A local energy with a node for a well between two plateaus

(a) A particle on the line has H = −d²/dx² + V with V = 36 tanh⁴x − (1/4) tanh²x + tanh x (ħ²/2m = 1). E₀ < E₁ < … are its levels. Bound the excited level E₁.
(b) As in (a), with V = 36 tanh⁴x − tanh²x + tanh x.
(c) As in (a), with V = 36 tanh⁴x − 2 tanh²x + tanh x.

Bounds are rounded outwards (lower ones down, upper ones up). Gaps and percentages come from the rounded numbers as printed.

(a) Put t = tanh x ∈ (−1, 1), so that t′ = 1 − t² and V = 36t⁴ − t²/4 + t, which tends to 139/4 on the left and 147/4 on the right.

Let ξ = P exp(−∫W dx) have one node. States that vanish at ξ's node form a subspace of codimension one, on which Barta's argument works on each side, so E₁ ≥ inf U with U = Hξ/ξ = V + W′ − W² + (2WP′ − P″)/P. W is chosen to cancel the pole, and primes mean d/dx.

Take P = t + 1/40 and W = 7t/2 + 9/80. Then
  2WP′ − P″ = −9t³ − 9t²/40 + 9t + 9/40 = (9 − 9t²)(t + 1/40)
  V + W′ − W² = 36t⁴ − 16t² + 17t/80 + 22319/6400
  U = 36t⁴ − 25t² + 17t/80 + 79919/6400
  U − 8 = 36t⁴ − 25t² + 17t/80 + 28719/6400 = 36(t² − 7/20)² + (1/5)(t + 17/32)² + 107/5120 ≥ 0
so E₁ ≥ 8.

Upper bound. The eigenvalues of H on any two-dimensional subspace, its Ritz values, lie above E₀ and E₁ in turn. Take φ = sech⁴x and the orthogonal χ = tφ. Matrix elements are taken as (g, Hh) = ∫(g′h′ + Vgh). Averaging over the normalized φ², (n + 8)⟨tⁿ⁺¹⟩ = n⟨tⁿ⁻¹⟩, so ⟨t⟩ = 0, ⟨t²⟩ = 1/9, ⟨t³⟩ = 0, ⟨t⁴⟩ = 1/33, ⟨t⁵⟩ = 0 and ⟨t⁶⟩ = 5/429. Then
  (φ, Hφ) = ⟨36t⁴ + 63t²/4 + t⟩ = 12/11 + 7/4 = 125/44
  (φ, Hχ) = ⟨36t⁵ + 79t³/4 + t² − 4t⟩ = 1/9
  (χ, Hχ) = ⟨36t⁶ + 99t⁴/4 + t³ − 10t² + 1⟩ = 60/143 + 3/4 − 10/9 + 1 = 5449/5148
  ‖χ‖² = ⟨t²⟩ = 1/9
The Ritz values solve (E − 125/44)(E − 5449/572) = 1/9, so E₀ ≤ 3537/572 − √((478/143)² + 1/9) < 2.83 and E₁ ≤ 3537/572 + √((478/143)² + 1/9) < 9.55.

So 8.00 ≤ E₁ ≤ 9.55, a gap of 23% of the spacing E₁ − E₀ (6.63). Numerically (uncertified) E₁ ≈ 9.410. On the same scale the lower bound misses it by 21%, and the upper by 2.1%.

(b) Put t = tanh x ∈ (−1, 1), so that t′ = 1 − t² and V = 36t⁴ − t² + t, which tends to 34 on the left and 36 on the right.

Take P = t + 1/20 and W = 3t + 1/5. Then
  2WP′ − P″ = −8t³ − 2t²/5 + 8t + 2/5 = (8 − 8t²)(t + 1/20)
  V + W′ − W² = 36t⁴ − 13t² − t/5 + 74/25
  U = 36t⁴ − 21t² − t/5 + 274/25
  U − 23/3 = 36t⁴ − 21t² − t/5 + 247/75 = 36(t² − 3/10)² + (3/5)(t − 1/6)² + 11/300 ≥ 0
so E₁ ≥ 23/3 > 7.66.

Upper bound. Take φ = sech⁴x and the orthogonal χ = tφ. Averaging over the normalized φ², (n + 8)⟨tⁿ⁺¹⟩ = n⟨tⁿ⁻¹⟩, so ⟨t⟩ = 0, ⟨t²⟩ = 1/9, ⟨t³⟩ = 0, ⟨t⁴⟩ = 1/33, ⟨t⁵⟩ = 0 and ⟨t⁶⟩ = 5/429. Then
  (φ, Hφ) = ⟨36t⁴ + 15t² + t⟩ = 12/11 + 5/3 = 91/33
  (φ, Hχ) = ⟨36t⁵ + 19t³ + t² − 4t⟩ = 1/9
  (χ, Hχ) = ⟨36t⁶ + 24t⁴ + t³ − 10t² + 1⟩ = 60/143 + 8/11 − 10/9 + 1 = 1333/1287
  ‖χ‖² = ⟨t²⟩ = 1/9
The Ritz values solve (E − 91/33)(E − 1333/143) = 1/9, so E₀ ≤ 2591/429 − √((128/39)² + 1/9) < 2.75 and E₁ ≤ 2591/429 + √((128/39)² + 1/9) < 9.34.

So 7.66 ≤ E₁ ≤ 9.34, a gap of 26% of the spacing E₁ − E₀ (6.50). Numerically (uncertified) E₁ ≈ 9.189. On the same scale the lower bound misses it by 24%, and the upper by 2.3%.

(c) Put t = tanh x ∈ (−1, 1), so that t′ = 1 − t² and V = 36t⁴ − 2t² + t, which tends to 33 on the left and 35 on the right.

Take P = t + 1/30 and W = 10t/3 + 13/90. Then
  2WP′ − P″ = −26t³/3 − 13t²/45 + 26t/3 + 13/45 = (26/3 − 26t²/3)(t + 1/30)
  V + W′ − W² = 36t⁴ − 148t²/9 + t/27 + 26831/8100
  U = 36t⁴ − 226t²/9 + t/27 + 97031/8100
  U − 15/2 = 36t⁴ − 226t²/9 + t/27 + 36281/8100 = 36(t² − 7/20)² + (4/45)(t + 5/24)² + 47/720 ≥ 0
so E₁ ≥ 15/2 = 7.5.

Upper bound. Take φ = (sech x)^(7/2) and the orthogonal χ = tφ. Averaging over the normalized φ², (n + 7)⟨tⁿ⁺¹⟩ = n⟨tⁿ⁻¹⟩, so ⟨t⟩ = 0, ⟨t²⟩ = 1/8, ⟨t³⟩ = 0, ⟨t⁴⟩ = 3/80, ⟨t⁵⟩ = 0 and ⟨t⁶⟩ = 1/64. Then
  (φ, Hφ) = ⟨36t⁴ + 41t²/4 + t⟩ = 27/20 + 41/32 = 421/160
  (φ, Hχ) = ⟨36t⁵ + 55t³/4 + t² − 7t/2⟩ = 1/8
  (χ, Hχ) = ⟨36t⁶ + 73t⁴/4 + t³ − 9t² + 1⟩ = 9/16 + 219/320 − 9/8 + 1 = 359/320
  ‖χ‖² = ⟨t²⟩ = 1/8
The Ritz values solve (E − 421/160)(E − 359/40) = 1/8, so E₀ ≤ 1857/320 − √((203/64)² + 1/8) < 2.62 and E₁ ≤ 1857/320 + √((203/64)² + 1/8) < 9.00.

So 7.50 ≤ E₁ ≤ 9.00, a gap of 24% of the spacing E₁ − E₀ (6.32). Numerically (uncertified) E₁ ≈ 8.891. On the same scale the lower bound misses it by 22%, and the upper by 1.7%.